Rydberg blockade on a 10-site patch of the honeycomb lattice, at detuning Δ = 2

10 atoms sit on a triangular grid of spacing 1 (dots are empty):
   .   1   2   .
 3   4   .   5   6
   .   7   8   .
 .   9   .  10   .
A radius of 2.3 blockades 30 pairs. No such pair may be doubly excited. In units of half the Rabi frequency, H = −Σ σˣᵢ − Δk on the allowed configurations, where k counts excited atoms and Δ = 2. Bound the lowest energy E₀.

Bounds, including those on Hψ/ψ, ⟨k⟩ and the cliques' levels, are rounded outwards (lower ones down, upper ones up). Widths come from the printed bounds.

Keeping the blockade only inside the cliques {1,2,4,5,7,8}, {3,9}, {6,10} enlarges the space, which can only lower the energy. Each clique is then a superatom whose drive grows as √size, with lowest level −(2 + √(4 + 4×6))/2 > −3.646 and −(2 + √(4 + 4×2))/2 > −2.733, so E₀ ≥ −3.646 − 2×2.733 = −9.112.

Off-diagonal elements are ≤ 0, so E₀ ≥ min Hψ/ψ for any ψ > 0 (Barta). The N(k) configurations with k excitations leave at most F(k) atoms free to be excited. Take ψ = 0.92ᵏ. Then Hψ/ψ (last column) is lowest for an excited set that leaves the most free:
k | N | such a set | its free atoms | F | −k/0.92 − 2k − 0.92F ≥
0 | 1 | {} | {1…10} | 10 | −9.2
1 | 10 | {3} | {2,5,6,8,10} | 5 | −7.69
2 | 15 | {1,6} | {9} | 1 | −7.1
3 | 2 | {1,6,9} | {} | 0 | −9.27
So this ψ gives E₀ ≥ −9.27. From above, ψ = 3.3ᵏ weights the rows by N×10.89ᵏ ≈ 1, 109, 1779, 2583. The unrounded weights give ⟨k⟩ ≥ 2.552, so E₀ ≤ −(2 + 2/3.3)⟨k⟩ ≤ −6.65.

Now let ψ be any function of k. Barta gives E₀ ≥ −7.84 if every ratio r(k) = ψ(k+1)/ψ(k) has F(k)r(k) ≤ 7.84 − 2k − k/r(k−1). Rounding each down:
  r(0) = 7.84/10 → 0.784
  r(1) = (7.84 − 2 − 1/0.784)/5 → 0.912
  r(2) = (7.84 − 4 − 2/0.912)/1 → 1.647
and finally 7.84 − 6 − 3/1.647 ≈ 0.019 ≥ 0. This is a tridiagonal eigenproblem with squared off-diagonals (k+1)F(k) = 10, 10, 3. Rayleigh's upper bound replaces F(k) by its mean (k+1)N(k+1)/N(k), giving 10, 2²×15/10 ≈ 6.00, 3²×2/15 ≈ 1.20.

Or each excited atom brings its own factor:
atoms | neighbours | factor | true occupation ≈
3, 6 | 3: {1,4,7,9} | 1.24 | 0.40
9, 10 | 9: {3,4,7,8,10} | 1.24 | 0.39
1, 2 | 1: {2,3,4,5,7,8} | 1.2 | 0.38
4, 5 | 4: {1,2,3,5,7,8,9} | 0.27 | 0.01
7, 8 | 7: {1…5,8,9,10} | 0.27 | 0.004
Of the 28 configurations, none is worse than the first of these three:
  {5,9} excited, none free: −4 − 1/0.27 − 1/1.24 ≥ −8.511
  {6,7} excited, none free: −4 − 1/1.24 − 1/0.27 ≥ −8.511
  {3,5} excited, none free: −4 − 1/1.24 − 1/0.27 ≥ −8.511
So E₀ ≥ −8.511, against −9.27 with one factor.

Barta's and Rayleigh's bounds, each optimized separately, with parameters counted after symmetry and widths relative to the 1.369164 that driving provably gains below −6:
  ψ(k), from the two tridiagonal eigenvalues (3 parameters): [−7.8324, −6.9575], 64%
  a factor per excited atom (5 parameters): [−8.4493, −7.0686], 101%
  × a function of k (7 parameters): [−7.5333, −7.2195], 23%
  × a factor per free atom (12 parameters): [−7.4107, −7.3640], 3.4%
  × pair factors at distance 2 in the blockade graph (14 parameters): [−7.369166, −7.369164], <0.001%
  eigenvector (all 28 configurations): [−7.369165, −7.369164]

Eigenvectors also give E₀ ≥ −6.8007 at Δ = 1.75 and −7.9756 at 2.25. By concavity in Δ, the ground state's ⟨k⟩ lies between 4(7.369164 − 6.8007) = 2.273856 and 4(7.9756 − 7.369164) = 2.425744. So a measurement finds one of the 2 maximum independent sets with probability ≥ ⟨k⟩ − 2 ≥ 0.273856 (numerically 0.51).